Ground-state bootstrap of a pair of double wells

On the whole of ℝ², with ħ = 1, H = ½(p_x² + p_y²) + V and
  V = −(x² + y²) + 0.5(x⁴ + y⁴) + 3(x² − y²)².
Bound the ground energy E₀ on both sides.

Bounds, including derived ones, are rounded outwards (lower ones down, upper ones up). Widths, growth factors and percentages come from the printed numbers, and keep two significant digits.

Expanded, V = 3.5x⁴ − 6x²y² + 3.5y⁴ − x² − y². The ground state is invariant under y → −y, x → −x and (x, y) → (y, x). The partial derivatives of V are
  V_x = 14x³ − 12xy² − 2x
  V_y = −12x²y + 14y³ − 2y
Stationarity, ⟨[H, O]⟩ = 0, gives
  O = xp_x: ⟨p_x²⟩ = 14⟨x⁴⟩ − 12⟨x²y²⟩ − 2⟨x²⟩
So E₀ = ⟨ε⟩, with ε = 10.5x⁴ − 18x²y² + 10.5y⁴ − 2x² − 2y².

Every state has ⟨O†O⟩ ≥ 0, and the ground state also has ⟨O†[H, O]⟩ ≥ 0, as O cannot lower its energy. For O = ∂_x + W, with a polynomial W, these are ⟨P⟩ ≥ 0 and ⟨N⟩ ≥ 0, where
  P = xV_x + W² − W_x, N = ½V_xx − 2WV_x + 0.5|∇W|², and likewise in the other variables.

From below:
  O = ∂_x + 0.5x: P₁ = 14x⁴ − 12x²y² − 1.75x² − 0.5
  O = ∂_y + 0.5y: P₂ = −12x²y² + 14y⁴ − 1.75y² − 0.5
  ε − 0.5P₁ − 0.5P₂ = 3.5x⁴ − 6x²y² + 3.5y⁴ − 1.125x² − 1.125y² + 0.5
This equals −0.8 + vᵀGv, where the positive pivots of G's Gaussian elimination show that it is a sum of squares:
  v = (y², x², 1), G = [3.5, −3, −0.5625; −3, 3.5, −0.5625; −0.5625, −0.5625, 1.3], pivots ≈ 3.5, 0.93, 0.034
Hence E₀ ≥ −0.8.

From above:
  O = ∂_x + 7.5x: N₃ = −210x⁴ + 180x²y² + 51x² − 6y² + 27.125
  O = ∂_y + 7.5y: N₄ = 180x²y² − 210y⁴ − 6x² + 51y² + 27.125
  −ε − 0.054N₃ − 0.054N₄ = 0.84x⁴ − 1.44x²y² + 0.84y⁴ − 0.43x² − 0.43y² − 2.9295
This equals −3.8 + vᵀGv:
  v = (y², x², 1), G = [0.84, −0.72, −0.215; −0.72, 0.84, −0.215; −0.215, −0.215, 0.8705], pivots ≈ 0.84, 0.22, 0.10
Hence E₀ ≤ 3.8.

From below:
  O = ∂_x + 0.907x + 1.56x³ − 1.54xy²: P₅ = 2.4336x⁶ − 4.8048x⁴y² + 2.3716x²y⁴ + 16.82984x⁴ − 14.79356x²y² − 5.857351x² + 1.54y² − 0.907
  O = ∂_x + 0.78x + 1.63x³ − 1.41xy²: N₆ = −45.64x⁶ + 78.6x⁴y² − 33.84x²y⁴ − 3.36395x⁴ + 10.1613x²y² + 0.99405y⁴ + 27.9342x² − 7.0998y² − 0.6958
  O = ∂_y + 0.907y − 1.54x²y + 1.56y³: P₇ = 2.3716x⁴y² − 4.8048x²y⁴ + 2.4336y⁶ − 14.79356x²y² + 16.82984y⁴ + 1.54x² − 5.857351y² − 0.907
  O = ∂_y + 0.78y − 1.41x²y + 1.63y³: N₈ = −33.84x⁴y² + 78.6x²y⁴ − 45.64y⁶ + 0.99405x⁴ + 10.1613x²y² − 3.36395y⁴ − 7.0998x² + 27.9342y² − 0.6958
  ε − 0.629P₅ − 0.0336N₆ − 0.629P₇ − 0.0336N₈ = 0.0027696x⁶ + 0.0265468x⁴y² + 0.0265468x²y⁴ + 0.0027696y⁶ − 0.00634072x⁴ − 0.07254088x²y² − 0.00634072y⁴ + 0.015577939x² + 0.015577939y² + 1.18776376
This equals 1.18776376 + Σ vᵀGv:
  v = (xy², x³, x), G = [0.0233468, 0.0017734, −0.01827044; 0.0017734, 0.0027696, −0.00317036; −0.01827044, −0.00317036, 0.015577939], pivots ≈ 0.023, 0.0026, 7.4×10⁻⁵
  v = (y³, x²y, y), G = [0.0027696, 0.0016, −0.00317036; 0.0016, 0.023, −0.018; −0.00317036, −0.018, 0.015577939], pivots ≈ 0.0028, 0.022, 1.1×10⁻⁴
Hence E₀ ≥ 1.18776376.

Give weight 1 to x and y and weight 2 to each momentum. Both conditions, for all O up to a total weight, and stationarity, for products of two such O, form a semidefinite program in the moments. Its least and greatest ⟨H⟩ bound E₀, and its duals are checked exactly. The width between the bounds is relative to the zero-point energy, E₀ − min V ≈ 2.24.

constraints | free moments | lower | upper | width | seconds
⟨V⟩ with position moments only | 3 | −1.0001 | none | — | 0.03
weight 2, without ⟨O†[H, O]⟩ ≥ 0 | 3 | −0.77 | none | — | 0.03
weight 2 (8 operators) | 3 | −0.77 | 3.70 | 2.0 | 0.06
weight 3 (16 operators) | 6 | 1.202 | 1.83 | 0.28 | 0.1
weight 4 (30 operators) | 10 | 1.2412 | 1.296 | 0.024 | 0.1
weight 5 (50 operators) | 15 | 1.243578 | 1.24401 | 1.9×10⁻⁴ | 0.2
weight 6 (80 operators) | 21 | 1.2436251 | 1.2436336 | 3.8×10⁻⁶ | 0.6
weight 7 (120 operators) | 29 | 1.24362666 | 1.24362676 | 4.5×10⁻⁸ | 1

Trial states give E₀ ≤ 1.301 (Hartree product) and E₀ ≤ 1.24362669 (44 oscillator states a variable). The bootstrap's upper bound passes the first at weight 4.

With constraints left out at weight 5, each bound's distance from the opposite end of the best interval, [1.24362666, 1.24362669], grows by the factor in brackets:

restriction | lower | upper
momenta appear in no product | 1.189 (×1100) | 3.02 (×4600)
no product of two momenta | 1.2424 (×25) | 1.265 (×56)
no O above weight 2 mixes variables | 1.207 (×750) | 1.79 (×1400)
⟨O†O⟩ only without momenta | 1.2385 (×110) | 1.275 (×82)
⟨O†[H, O]⟩ ≥ 0 only to weight 4, stationarity kept | 1.2412 (×50) | 1.296 (×140)

The same constraints bound other means. The further columns are uncertified.

mean of | certified at weight 5 | a loose optimum at weight 2, without ⟨O†[H, O]⟩ ≥ 0 | Hartree product state
x² | [0.28899, 0.28913] | 1.10 | 0.26
x²y² | [0.11216, 0.11226] | 1.22 | 0.069
x⁴ | [0.21041, 0.21052] | 1.22 | 0.17
p_x² | [1.02174, 1.02206] | 0.23 | 1.04

O = x − 0.15x³ + 0.25xy² has zero mean, ⟨O[H, O]⟩ ≤ 0.4715 and ⟨O²⟩ ≥ 0.2858, so E₁ − E₀ ≤ 1.650 (diagonalization gives 1.642). The variance of x is at least 0.288, so the dipole sum rule makes its polarizability at least 4 × 0.288² ≥ 0.331. A Gaussian with variances 0.23 and 0.23 gives E₀ ≤ 1.421, above the best upper bound by 7.9% of the zero-point energy.